A conformal image of the disc, of degree 11 and with twofold symmetry

The region is the image of |z| < 1 under f = z + z³/3 + z⁵/5 + z⁷/7 + z⁹/9 + 3z¹¹/44. Bound the lowest eigenvalue λ of the continuum −∇² with a hard wall.

Bounds are rounded outwards (lower ones down, upper ones up). Gaps and percentages come from the printed bounds.

Here f′ = 1 + z² + z⁴ + z⁶ + z⁸ + 3z¹⁰/4. As (1 − z²)f′ = 1 − z¹⁰/4 − 3z¹²/4 has a positive real part, f is close-to-convex and so one-to-one (Kaplan). Pulled back to the disc, with z = r exp(iθ), the problem is −∇²ψ = λ|f′|²ψ. The area is π(1 + 1/3 + 1/5 + 1/7 + 1/9 + 9/176) ≤ 1.83844π, so with j = 2.4048255…, Faber–Krahn gives λ ≥ j²/1.83844 ≥ 3.145. The trial state 1 − r² gives λ ≤ 1/(1/6 + 1/60 + 1/210 + 1/504 + 1/990 + 3/9152) ≤ 5.225. The torsion function solves −∇²w₁ = |f′|² term by term:

source | term of w₁ | ∫source×w₁/π
1 | (1 − r²)/4 | 0.16247
r⁴ | (1 − r⁶)/36 | 0.02981
r⁸ | (1 − r¹⁰)/100 | 0.01257
r¹² | (1 − r¹⁴)/196 | 0.00696
r¹⁶ | (1 − r¹⁸)/324 | 0.00444
9r²⁰/16 | 9(1 − r²²)/7744 | 0.00173
2r² × cos 2θ | (r² − r⁴)/6 × cos 2θ | 0.02522
2r⁶ × cos 2θ | (r² − r⁸)/30 × cos 2θ | 0.01090
2r¹⁰ × cos 2θ | (r² − r¹²)/70 × cos 2θ | 0.00613
2r¹⁴ × cos 2θ | (r² − r¹⁶)/126 × cos 2θ | 0.00394
3r¹⁸/2 × cos 2θ | (r² − r²⁰)/264 × cos 2θ | 0.00207
2r⁴ × cos 4θ | (r⁴ − r⁶)/10 × cos 4θ | 0.00680
2r⁸ × cos 4θ | (r⁴ − r¹⁰)/42 × cos 4θ | 0.00382
2r¹² × cos 4θ | (r⁴ − r¹⁴)/90 × cos 4θ | 0.00245
3r¹⁶/2 × cos 4θ | 3(r⁴ − r¹⁸)/616 × cos 4θ | 0.00128
2r⁶ × cos 6θ | (r⁶ − r⁸)/14 × cos 6θ | 0.00248
2r¹⁰ × cos 6θ | (r⁶ − r¹²)/54 × cos 6θ | 0.00158
3r¹⁴/2 × cos 6θ | 3(r⁶ − r¹⁶)/440 × cos 6θ | 0.00082
2r⁸ × cos 8θ | (r⁸ − r¹⁰)/18 × cos 8θ | 0.00093
3r¹²/2 × cos 8θ | (r⁸ − r¹⁴)/88 × cos 8θ | 0.00048
3r¹⁰/2 × cos 10θ | 3(r¹⁰ − r¹²)/88 × cos 10θ | 0.00019

The last column adds up to m₁ ≤ 0.28707. The disc with the same torsional rigidity πm₁ has a lower level (Kohler-Jobin), so λ ≥ j²/√(8m₁) ≥ 3.8161. Iterate −∇²wₙ₊₁ = |f′|²wₙ exactly, with mₙ = ∫|f′|²wₙ/π and m₀ = area/π. Then wₙ has the energy m₂ₙ₋₁/m₂ₙ, an upper bound, and the variance m₂ₙ₋₂/m₂ₙ − (m₂ₙ₋₁/m₂ₙ)². From below, Payne–Rayner's (∫ψ)² ≥ (4π/λ)∫ψ² gives λ²ⁿ⁺¹ ≥ 4/m₂ₙ, and Temple can use λ₂ ≥ 6.29, twice Faber–Krahn's bound (Krahn–Szegő).

n | m₂ₙ₋₁ | m₂ₙ | variance | Payne–Rayner | Temple | upper | Temple's gap/upper | time so far
1 | 0.2870659 | 0.05916216 | 7.53 | 4.0738 | no bound | 4.853 | – | 5 ms
2 | 0.01260983 | 0.002710040 | 0.1803 | 4.3034 | 4.542 | 4.6531 | 2.4% | 40 ms
3 | 0.0005841009 | 0.0001260377 | 0.025 | 4.3962 | 4.619 | 4.635 | 0.35% | 0.1 s

The best mixtures of the first two, three and four iterates put λ in [4.569, 4.641], [4.6273, 4.6305] and [4.630286, 4.630305]. Against the last upper bound, Faber–Krahn is 32% too low, and Kohler-Jobin 18%.